CH₃ torsion in methyl hydrogen carbonate: the A–E splitting

The CH₃ group of methyl hydrogen carbonate (SMILES COC(=O)O), with the dihedrals O(terminal)–C–O–C near 0° and O(terminal)–C–O–H near 0°, turns about its C–O bond. In cm⁻¹, on 2π-periodic functions,

H = −5.54 d²/dφ² + V, V = 391(1 − cos 3φ)/2 + 19(1 − cos 6φ)/2.

V was fitted to MP2/def2-TZVP energies along a relaxed scan, and F = 5.54 comes from the reduced moment of inertia; the rounded numbers define H.

H mixes the waves exp(imφ) only within a class of m modulo 3. Let E_A and E_E be the lowest levels for m ≡ 0 and m ≡ 1, and bound δ = E_E − E_A. All claims are about this model, not about experiment.

Bounds, including derived ones, are rounded outwards (lower ones down, upper ones up). Widths, ratios and the difference of two Ritz values come from the printed numbers.

With c = cos 3φ, V = 214.5 − 195.5c − 19c² ≥ 0. The positive function exp(bc) has local energy Hψ/ψ = V + 49.86(bc − b²(1 − c²)). At b = 1.38 that is 119.5466 − 126.6932c + 75.95338c², least at c = 0.834, so by Barta's inequality both levels are at least 66.71.

In plane waves the diagonal is 5.54m² + 205, and m is coupled to m ± 3 by −97.75 and to m ± 6 by −4.75. For E_E keep the 5 waves m = −5, −2, 1, 4, 7, whose diagonal entries are 343.5, 227.16, 210.54, 293.64, 476.46. The lowest eigenvector of this block is about (0.224, 0.588, 0.684, 0.358, 0.095), and gives E_E ≤ 73.17.

Since V ≥ 0 and E_E ≤ 73.2, on the omitted waves H − E_E is at least the diagonal matrix 5.54m² − 73.2, which is 281.36 at m = −8, 480.8 at m = 10, 597.14 at m = −11 and 863.06 at m = 13, and larger beyond. Eliminating them (a Schur complement) therefore takes at most Σₘ H_am H_mb/(5.54m² − 73.2) from the block, as a matrix in a and b. The corners lose 97.75²/281.36 + 4.75²/597.14 = 33.998 at m = −5 and 97.75²/480.8 + 4.75²/863.06 = 19.899 at m = 7; the off-diagonal entries beside them lose 1.65 and 0.966, and the diagonal loses 0.0802 at m = −2 and 0.0469 at m = 4. With 70.42 subtracted from its diagonal, the lowered block has the positive pivots 239.1, 115.3, 53.80, 30.12, 0.61. So E_E ≥ 70.42.

Keeping more waves of least |m| in each class gives:

waves | E_A | E_E | δ | width/final δ | time
1 | ≤ 205.0 | ≤ 210.6 | no bound | – | 1 ms
3 | [39, 88] | [−31, 91] | [−119, 52] | 14000 | 7 ms
5 | [70.98, 72.63] | [70.42, 73.17] | [−2.3, 2.2] | 380 | 20 ms
7 | [71.560, 71.600] | [71.561, 71.640] | [−0.04, 0.08] | 10 | 30 ms
9 | [71.56842, 71.56894] | [71.5800, 71.5814] | [0.0110, 0.0130] | 0.17 | 40 ms
11 | [71.5684940, 71.5684981] | [71.580287, 71.580299] | [0.011788, 0.011805] | 0.0014 | 60 ms
13 | [71.56849447, 71.56849450] | [71.58028854, 71.58028861] | [0.01179404, 0.01179414] | 8.5×10⁻⁶ | 80 ms

With 1 wave the omitted floor, 49.86 at |m| = 3, is not above the rounded upper bound 205, so E_A has no Schur bound. Barta's bound misses E_A by 4.9, or 420 times δ, and the Schur bound overtakes it with 5 waves. The two levels' brackets separate with 9 waves. The difference of two Ritz values is no bound: with 7 waves it is 0.040. For methyl hydrogen carbonate the splitting is 353.57 to 353.58 MHz, 0.00213 of the free rotor's value 5.54 cm⁻¹.

Changing one thing at a time:

change | waves | E_A | δ | lower end/0.01179404
CD₃ (F = 2.94) | 17 | [53.088, 53.089] | [0.0001407, 0.0001408] | 0.0119
CT₃ (F = 2.08) | 19 | [44.990, 44.991] | [6.551×10⁻⁶, 6.552×10⁻⁶] | 0.000555
cos 6φ term dropped | 13 | [66.524, 66.525] | [0.0140100, 0.0140101] | 1.19
coefficient 391 lowered to 330 | 13 | [66.165, 66.166] | [0.02553, 0.02554] | 2.16
coefficient 391 raised to 450 | 13 | [76.423, 76.424] | [0.005851, 0.005853] | 0.496

Without the term in cos 6φ H is Mathieu's operator with q = 391/49.86 ≈ 7.84196. The deep-well formula 299.16·√(2/π)·q^(3/4)·exp(−4√q) gives 0.01527, which is 1.09 times the certified 0.0140100.

Gaps and ratios use the printed bounds unless stated. Intermediate decimals and uncertified values are each rounded from full precision. The final splitting is the row with 13 waves.